A two-dimensional donor in a 60° sector: local-energy bounds

In effective atomic units, H = −½∇² − 1/r acts in the 2D continuum region r < 3, 0 < φ < π/3, with ψ = 0 at r = 3 and ψ = 0 on the flat part of the boundary. Bound E, the lowest level with the angular factor sin 3φ, from both sides. Levels are counted within that sector.

Bounds, including intermediate ones, are rounded outwards (lower ones down, upper ones up). Gaps and shortfalls come from the printed numbers.

Removing the wall at r = 3 lowers every level, to the Coulomb level n = 3 + 1/2 = 7/2, so E ≥ −1²/(2·3.5²) ≥ −0.04082. A share 0.13 of the kinetic energy holds −1/r above its level n = 7/2, −(2/49)/0.13. The other 0.87 sees the empty cavity, whose lowest level exceeds 2.261, so E ≥ 0.87·2.261 − (2/49)/0.13 ≥ 1.653. The tangent 1/r ≤ (23/32)/r² + 8/23 turns the empty cavity's Bessel order 3 into 11/4. That function's first positive zero exceeds 6.073, so E ≥ 6.073²/18 − 8/23 ≥ 1.701.

The angular factor is an eigenfunction of the angular Laplacian with eigenvalue −9. Put r = 3x and write the radial function as r³ f(x). On 0 < x < 1,
  Hf = [−x f″ − 7f′ − 6f]/(18x).
The boundary condition is f(1) = 0. If f > 0 inside, E lies between the extremes of the local energy e = Hf/f (Barta). For e to stay finite, f needs f′(0) = −(6/7)f(0) (the cusp) and f″(1) = −7f′(1).

For f = a₀ + a₁x + a₂x² + a₃x³ that means 6a₀ + 7a₁ = 0, a₀ + a₁ + a₂ + a₃ = 0 and 7a₁ + 16a₂ + 27a₃ = 0, so f = 77 − 66x − 69x² + 58x³ = (1 − x)(77 + 11x − 58x²). Then e = (250 + 58x)/(231 + 33x − 174x²), which is least at x = 0 and greatest at x = 1, so 250/231 ≤ E ≤ 154/45.

Degree 4 allows:
  f = (1 − x)(35 + 5x − 63x² + 31x³) = 35 − 30x − 68x² + 94x³ − 31x⁴,
  f′ = −30 − 136x + 282x² − 124x³,
  f″ = −136 + 564x − 372x²,
  18x·Hf = 1268x − 2130x² + 676x³ + 186x⁴,
  e = (634 − 431x − 93x²)/(315 + 45x − 567x² + 279x³).
Expand both polynomials in x^j(1 − x)^(3 − j):
j | numerator | denominator | ratio
0 | 634 | 315 | 2.013
1 | 1471 | 990 | 1.486
2 | 947 | 468 | 2.024
3 | 110 | 72 | 1.528
The denominators are positive, so f has no other zero and e is a weighted mean of the ratios. Rows 1 and 2, rounded outwards, prove 1.485 ≤ E ≤ 2.024.

Degree 6 does better:
  f = (1 − x)(35 + 5x − 53x² − 3x³ + 38x⁴ − 14x⁵) = 35 − 30x − 58x² + 50x³ + 41x⁴ − 52x⁵ + 14x⁶,
  f′ = −30 − 116x + 150x² + 164x³ − 260x⁴ + 84x⁵,
  f″ = −116 + 300x + 492x² − 1040x³ + 420x⁴,
  18x·Hf = 1108x − 1002x² − 1940x³ + 2614x⁴ − 696x⁵ − 84x⁶,
  e = (554 + 53x − 917x² + 390x³ + 42x⁴)/(315 + 45x − 477x² − 27x³ + 342x⁴ − 126x⁵).
Expand both polynomials in x^j(1 − x)^(5 − j):
j | numerator | denominator | ratio
0 | 554 | 315 | 1.7587
1 | 2823 | 1620 | 1.7426
2 | 4835 | 2853 | 1.6947
3 | 3497 | 1962 | 1.7824
4 | 1053 | 612 | 1.7206
5 | 122 | 72 | 1.6944
Rows 5 and 3 prove 1.6944 ≤ E ≤ 1.7824. Subdivision sharpens that to 1.6944 ≤ E ≤ 1.7588, with e least at x = 1.

The next level in the sector is Δ ≈ 2.91 higher. Polynomials fitted to flatten e about a numerical solution's energy, checked exactly, give:
degree | lower | upper | gap/Δ | seconds
5 | 1.65 | 1.81 | 0.055 | 0.009
7 | 1.7307 | 1.7362 | 0.0019 | 0.01
9 | 1.733534 | 1.733629 | 3.3e-5 | 0.01
11 | 1.7335815 | 1.7335828 | 4.5e-7 | 0.02

At E ≈ 1.734 the eigenfunction's series begins 1 − 0.857x − 1.63x² + 1.35x³ + 1.07x⁴ − 0.884x⁵, and f/35 begins 1 − 0.857x − 1.66x² + 1.43x³ + 1.17x⁴ − 1.49x⁵. The printed f of degree 6 has ⟨r⟩ ≈ 1.971, against 1.972 for the eigenfunction (both uncertified). Its bounds are 0.022 Δ apart, while its mean energy is only 9.4e-7 Δ above E (from unrounded values). The comparison bounds fall short of the best upper bound by 0.61 Δ (free atom), 0.028 Δ (shared kinetic energy) and 0.011 Δ (inverse-square tangent).

The sector's lowest level of H + g/r is concave in g, with slope ⟨1/r⟩. Local-energy bounds put it above 1.78688 at g = 0.1, above 1.68015 at g = −0.1 and below 1.73359 at g = 0. The two chords give 0.5329 ≤ ⟨1/r⟩ ≤ 0.5344.